Temple and Schur bounds for V₃Cr as a three-armed star

Site 1 is Cr³⁺ (s = 3/2); sites 2, 3, 4 are V⁴⁺ (s = 1/2). H = Σ J Sᵢ·Sⱼ over 3 bonds (model values, cm⁻¹):
J = 25 on 1–4
J = 16 on 1–2, 1–3
Bound E(S), the lowest energy of total spin S, and find the ground state's spin.

Bounds are rounded outwards (lower ones down, upper ones up), and the terms of Schur's sum are rounded up. Errors and differences come from the printed numbers.

With S(…) summing spins, H is H₀ = 16 S₁·S(2,3,4) plus V = 9 S₁·S₄. If S(2,4) and S(2,3,4) have spins a and b, H₀ has Kambe's levels ε = −8 b(b+1) + 8 S(S+1) − 30. Also 9 S₁·S₄ ≥ −9×(1/2)×(3/2 + 1) = −11.25.

By Weyl, a sector's nth level is at least its nth ε − 11.25; ρ is this bound for n = 2. Its first Kambe state has ⟨H⟩ = η ≥ E, where each bond of V adds J × projection factors × the dot product of the groups it joins. V's squared elements w to other states follow from 6j symbols, and only nonzero ones are listed. Temple gives E ≥ η − Σw/(ρ − η) if η < ρ. The Schur complement gives E ≥ L if L < ρ and Σ w/(ε − 11.25 − L) ≤ η − L.

S = 1, 3 multiplets: (a, b) = (1, 3/2) at ε = −44, (0, 1/2) at −20, (1, 1/2) at −20.
  η = −44 + 9×(1/3)×(−11/4) = −52.25, and ρ = −31.25.
  To (0, 1/2) at −20: w = 9²×5/12 = 33.75
  To (1, 1/2) at −20: w = 9²×5/36 = 11.25
  Temple: E ≥ −52.25 − 45/21 ≥ −54.40.
  Schur: L = −54.21 works, as 33.75/22.96 + 11.25/22.96 ≤ 1.47 + 0.49 = 1.96 ≤ 1.96.

S = 0, 1 multiplet: (a, b) = (1, 3/2) at ε = −60.
  η = −60 + 9×(1/3)×(−15/4) = −71.25, which is E.

Diagonalization certifies −53.460 ≤ E(1) ≤ −53.459. Errors from that upper end, relative to η − E ≈ −52.25 + 53.459 = 1.209, with Schur and Ritz keeping the lowest Kambe states exactly:
  Weyl: ≥ −55.25 (148%)
  Temple: ≥ −54.40 (78%)
  1 state: ≥ −54.21 (62%), ≤ −52.25 (100%)
Second-order perturbation theory, −52.25 − 33.75/24 − 11.25/24 ≈ −54.13, is too low by 56% of η − E.

For other spins Weyl gives E(2) ≥ −23.25 from (1, 3/2), E(3) ≥ 24.75 from (1, 3/2). So S = 0 is lowest, by between −53.46 + 71.25 = 17.79 and −53.459 + 71.25 = 17.791 cm⁻¹.